Moment hierarchy for the spin-1/2 Heisenberg model on the pendant-spin sodalite net, J = (1, 1)

Spins 1/2 sit on the infinite sodalite net with one extra site hanging from every site. Its 3D cell has twelve sites (A1 to A6, B1 to B6), and A4(0,0,−1) is A4 shifted by (0,0,−1) cells. Each cell's 18 bonds form two symmetry classes:
class 1, J₁ = 1: A1–A2, A1–A3, A1–A4(0,0,−1), A1–A6(0,1,0), A2–A3(−1,0,0), A2–A4, A2–A5(0,1,0), A3–A5(0,0,−1), A3–A6, A4–A5, A4–A6(−1,0,0), A5–A6 (making a connected net)
class 2, J₂ = 1: A1–B1, A2–B2, A3–B4, A4–B3, A5–B5, A6–B6 (to the pendant sites, making dimers)
H = Σ J Sᵢ·Sⱼ counts each bond once, with ħ = 1. Bound the ground-state energy per site, e.

Bounds and proved ranges are rounded outwards (lower ends down, upper ends up), and a tiny safety margin can shift even round values. Gaps and percentages come from the printed numbers.

Let c₁, c₂ be the means of ⟨S·S⟩ over each class. Then e = c₁ + 0.5 c₂. Squares give a first bound. Their four-spin terms cancel by S×S = iS, and an unbonded pair is given its extreme S·S.
Let S be A1's spin, and L₁ the sum over A2, A3, A4(0,0,−1), A6(0,1,0) and L₂ the spin of B1. For U = −2.04 S − 0.21 L₁ − 0.5 L₂ + iS×(0.42 L₁ + L₂) and V = 1.02 + S·(0.42 L₁ + L₂),
  0 ≤ U†·U + V² = 4.1616 + 3.0744 S·L₁ + 6.16 S·L₂ + 0.1764 L₁² + 0.84 L₁·L₂ + L₂².
On average S·L₁ = 4c₁, S·L₂ = c₂, L₁² ≤ 6, L₁·L₂ ≤ 1 and L₂² = 0.75, so 12.2976 c₁ + 6.16 c₂ ≥ −6.81.
Multiplying by 0.08132 gives e ≥ −0.55379 + R, with the remainder R = −0.00005 c₁ − 0.00094 c₂ (rounded away from zero). Since c₁ ≤ 1/4 and c₂ ≤ 1/4, R ≥ −0.00025. So e ≥ −0.5541.

Any state bounds e from above. These repeat a unit along the given cell vectors, perhaps with commuting or disjoint gates on top, so that interval arithmetic can evaluate them on the infinite lattice.
optimized unit | repeated by | e ≤
24 unentangled spins | (1,1,0) (1,0,1) (0,1,1) | −0.375 + 10⁻⁶
24 spins with 36 commuting gates exp(−iθSᶻSᶻ), one a bond, in local axes | (1,1,0) (1,0,1) (0,1,1) | −0.4837
one 16-site and one 8-site cluster | (1,1,0) (1,0,1) (0,1,1) | −0.4695
one 16-site and one 8-site cluster joined by three 4-site gates | (1,1,0) (1,0,1) (0,1,1) | −0.4919

The matrix ⟨P†Q⟩ over any list of operators is positive semidefinite in every state. A ground state averaged over symmetries keeps its energy, so entries can be equated under translations and 48 point operations, and many vanish or coincide by spin symmetries and time reversal. Optimizing over the remaining entries, or moments, is a semidefinite program, whose dual certificate is verified in interval arithmetic. Lists are centred on A1 and B1, with 1 included, and reach is the sum of an operator's sites' distances from the centre, in bonds. For example, with A1, A2, B1 as sites 0 to 2, the matrix's real part, summed over components, includes
P \ Q | S₀ | S₁ | S₂ | iS₀×S₁ | iS₀×S₂
S₀ | 3/4 | c₁ | c₂ | −c₁ | −c₂
S₁ | c₁ | 3/4 | ⟨S₁·S₂⟩ | c₁ | 0
S₂ | c₂ | ⟨S₁·S₂⟩ | 3/4 | 0 | c₂
iS₀×S₁ | −c₁ | c₁ | 0 | 3/8 − (1/2)c₁ | (1/2)⟨S₁·S₂⟩
iS₀×S₂ | −c₂ | 0 | c₂ | (1/2)⟨S₁·S₂⟩ | 3/8 − (1/2)c₂

rung | operators added (how many at each centre) | moments | e ≥ | relative gap to −0.4919 | uncertified c₁, c₂ | seconds
1 | Sᵢ to reach 1 (6+2) | 5 | −1.1251 | 129% | −0.750, −0.750 | <0.1
2 | Sᵢ to reach 4 (104+50) | 125 | −1.1251 | 129% | −0.750, −0.750 | 0.1
3 | Sᵢ·Sⱼ on bonds to reach 5 (59+21) | 205 | −0.7389 | 50% | −0.459, −0.559 | 0.2
4 | Sᵢ×Sⱼ on bonds to reach 5 (59+21) | 364 | −0.5216 | 6.0% | −0.295, −0.453 | 0.6
5 | rank-2 SᵢSⱼ on bonds to reach 5 (59+21) | 364 | −0.5216 | 6.0% | −0.295, −0.453 | 0.7
6 | products of spins two steps apart to reach 2 (72+12) | 719 | −0.5111 | 3.9% | −0.274, −0.474 | 1
7 | three-spin products to reach 4 (112+16) | 1289 | −0.5084 | 3.4% | −0.271, −0.474 | 4
8 | Sᵢ to reach 5 (190+104); Sᵢ·Sⱼ on bonds to reach 9 (249+131); Sᵢ×Sⱼ on bonds to reach 7 (131+59); rank-2 SᵢSⱼ on bonds to reach 7 (131+59); products of spins two steps apart to reach 4 (276+72) | 4252 | −0.5060 | 2.9% | −0.269, −0.474 | 76
Rank 2 is the symmetric traceless part of the tensor product, and pairs two steps apart get all three products. Three-spin products live on connected triples, as Sᵢ(Sⱼ·Sₖ) and Sᵢ·(Sⱼ×Sₖ). The levels of a two-arm star require c₁ + c₂ ≥ −1, but rungs 1, 2 and 3 have −1.500, −1.500 and −1.018. Rung 4 has −0.748.

Starting from rung 7's −0.5084, each group of operators is either dropped or extended by one shell, and the extensions' gains were used to choose rung 8:
operators | e ≥ if dropped | next reach (how many) | moments | e ≥ if extended
Sᵢ | −0.5158 | 5 (190+104) | 1849 | −0.5077
Sᵢ·Sⱼ on bonds | −0.5084 | 7 (131+59) | 1527 | −0.5084
Sᵢ×Sⱼ on bonds | −0.5163 | 7 (131+59) | 1761 | −0.5076
rank-2 SᵢSⱼ on bonds | −0.5084 | 7 (131+59) | 1999 | −0.5084
products of spins two steps apart | −0.5110 | 4 (276+72) | 2326 | −0.5073
three-spin products | −0.5111 | 5 (208+40) | 2445 | −0.5079
Dropping Sᵢ×Sⱼ on bonds costs most, 0.0079 or 48% of that rung's gap. Of the extensions that were run, that of products of spins two steps apart gains most, 0.0011 or 6.7% of that rung's gap. Adding Sᵢ·Sⱼ on bonds gained 0.3862 at first, but none of that is lost by dropping them now.

Rung 8 raises the −0.5541 worked out above to −0.5060, with a separate certificate that isn't printed. So −0.5060 ≤ e ≤ −0.4919, which is 0.1169 to 0.1310 below the unentangled state's −0.375. Quantum Monte Carlo on 768 sites at temperature 1/40 gives an uncertified −0.4964 ± 0.0001, 68% of the way from the lower bound to the upper. Minimizing and maximizing a mean under rung 7 and e ≤ −0.4919 bounds it too.
symmetry-averaged mean | rung 8, uncertified | best trial state | proved range
c₁ | −0.269 | −0.264 | −0.322 to −0.189
c₂ | −0.474 | −0.456 | −0.604 to −0.340
S·S on A1–A5(0,1,0) (2 steps) | 0.173 | not run | 0.071 to 0.233
S·S on A1–B2 (2 steps) | 0.206 | not run | 0.146 to 0.238
S·S on A1–B5(0,1,0) (3 steps) | −0.188 | not run | −0.304 to −0.049
S·S on A1–A5 (3 steps) | −0.150 | not run | −0.262 to 0.004
S·S on A1–B5 (4 steps) | 0.168 | not run | not run

At other values of J₂, rung 7 and a state with commuting gates, its repeating unit and angles chosen afresh for each row, give these bounds, beside the rung's uncertified means:
J₂ | e ≥ | e ≤ | relative gap | c₁ | c₂ | S·S on A1–A5(0,1,0)
0.25 | −0.3693 | −0.3502 | 5.5% | −0.34 | −0.26 | 0.21
0.5 | −0.4068 | −0.3876 | 5.0% | −0.32 | −0.34 | 0.21
0.75 | −0.4534 | −0.4322 | 4.9% | −0.30 | −0.41 | 0.20
1.25 | −0.5717 | −0.5422 | 5.4% | −0.23 | −0.54 | 0.15
1.5 | −0.6429 | −0.6076 | 5.8% | −0.19 | −0.60 | 0.11
2 | −0.8046 | −0.7592 | 6.0% | −0.12 | −0.68 | 0.05